Spin-polarized electrons in the n = 3 Landau level at ν = 2/5 with Thomas–Fermi repulsion: bounds in the thermodynamic limit

Spin-polarized electrons are restricted to the n = 3 Landau level of the infinite plane, at filling ν = 2/5. In units of the magnetic length ℓ and e²/ℓ, the potential's Fourier transform is 2πf(q)/q with f = q/(1 + q), the level's form factor is F(q) exp(−q²/4) with F = 1 − (3/2) q² + (3/8) q⁴ − (1/48) q⁶, and a uniform background cancels the q = 0 term. Bound e, the least energy per particle of a translation-invariant state.

Bounds are rounded outwards (lower ones down, upper ones up). Gaps come from the printed numbers.

A full level has the exchange energy −X, with X = ½∫ f F² exp(−q²/2) dq ≈ 0.14495 (rounded up), and uniform Hartree–Fock has e₀ = −νX ≈ −0.0580. Fourier components b_G of the local filling add Σ b_G² U(G)/(2ν), where U is the direct minus the exchange potential. These periodic states (the crystals are triangular), averaged over translations, bound e from above. Each shows its first shells with |b_G| > 0.002, with U at the unrounded G, and r collects the other shells and the rounding.
Stripes of wave number 0.85, G ≈ 0.85, 1.70, 2.55: e₀ + (5/4)·[2·0.303²·(−0.079) + 2·0.094²·(−0.028) + 2·0.062²·(−0.032) + r] ≤ −0.0777, with r ≈ −0.00059.
Electron crystal, G ≈ 1.70, 2.95, 3.41: e₀ + (5/4)·[6·0.193²·(−0.029) + 6·0.048²·(−0.030) + 6·0.018²·(−0.032) + r] ≤ −0.066, with r ≈ 0.0001.
Two-electron bubbles, G ≈ 1.20, 2.09, 2.41: e₀ + (5/4)·[6·0.177²·(−0.036) + 6·0.012²·(−0.045) + 6·0.042²·(−0.036) + r] ≤ −0.068, with r ≈ −0.001.
Three-electron bubbles, G ≈ 0.98, 1.70, 1.97: e₀ + (5/4)·[6·0.174²·(−0.072) + 6·0.019²·(−0.029) + 6·0.047²·(−0.043) + r] ≤ −0.0767, with r ≈ −0.0013.

The pair projector on relative angular momentum m has the Fourier transform 4π L_m(q²) exp(−q²/2), with Laguerre's L_m. A positive-definite interaction costs at least its Hartree energy less its self-energy, which for that projector is ν − (−1)^m per particle. Pairs with even m don't occur, so their energies can be changed freely, and the others can be lowered. So add any pair energies w_m with w_m ≤ 0 for odd m and P(q) = f F² + 2q Σ w_m L_m(q²) ≥ 0 for q ≥ 0. Then e ≥ −X − (3/5) Σ_even w_m + (7/5) Σ_odd w_m.
With w₀, …, w₈ = −0.03561, 0, −0.02214, 0, −0.01818, −0.00388, −0.03218, −0.00379, 0.00001, Σ w_m L_m(x) = −0.11577 + 0.35593 x − 0.73203 x²/2! + 0.88721 x³/3! − 0.65223 x⁴/4! + 0.27599 x⁵/5! − 0.05843 x⁶/6! + 0.00371 x⁷/7! + 0.00001 x⁸/8!, at x = q². An exact root count shows P ≥ 0, with local minima of 1.7×10⁻⁵ at q ≈ 0.92, 0.00019 at q ≈ 2.23, 0.0059 at q ≈ 3.39 and 0.83 at q ≈ 4.64. So e ≥ −0.14495 + (−3/5)·(−0.1081) + (7/5)·(−0.00767) ≥ −0.0909.

The table gives the best such bound, with w_m to six places, as more m are used, so its rows are separate certificates that can beat the more coarsely rounded working above. It also describes the dual optimum (uncertified): the rings where P = 0, which carry all its structure factor, and its pairs per particle in each channel, which would be 4/5 without correlations.
m ≤ | e ≥ | gap | first rings, q | pairs, m = 1, 3, … | time
0 | −0.1450 | 342% | – | – | 20 ms
2 | −0.1450 | 342% | – | – | 40 ms
4 | −0.1450 | 342% | – | – | 50 ms
6 | −0.1450 | 342% | – | – | 50 ms
8 | −0.0908 | 66% | 0.92, 2.23, 3.39 | 0.95, 0.56, 0, 0 | 0.2 s
12 | −0.0905 | 65% | 0.93, 2.31, 3.43 | 1.02, 0.39, 0, 0 | 0.2 s
20 | −0.0905 | 65% | 0.93, 2.31, 3.42 | 1.02, 0.40, 0, 0 | 0.3 s
32 | −0.0904 | 64% | 0.93, 2.31, 3.42 | 1.02, 0.40, 0, 0 | 0.6 s
So −0.0904 ≤ e ≤ −0.0777, with the lower bound from the row m ≤ 32, whose own certificate isn't printed. Gaps are shares of e₀ − (−0.0777) = 0.0197, and include the trial state's error.

Other fillings, with m ≤ 20:
ν | e ≥ | e ≤ | best state tried
1/6 | −0.0539 | −0.0471 | two-electron bubbles
1/4 | −0.0689 | −0.0603 | two-electron bubbles
1/3 | −0.0820 | −0.0714 | three-electron bubbles
1/2 | −0.1017 | −0.0896 | stripes of wave number 0.85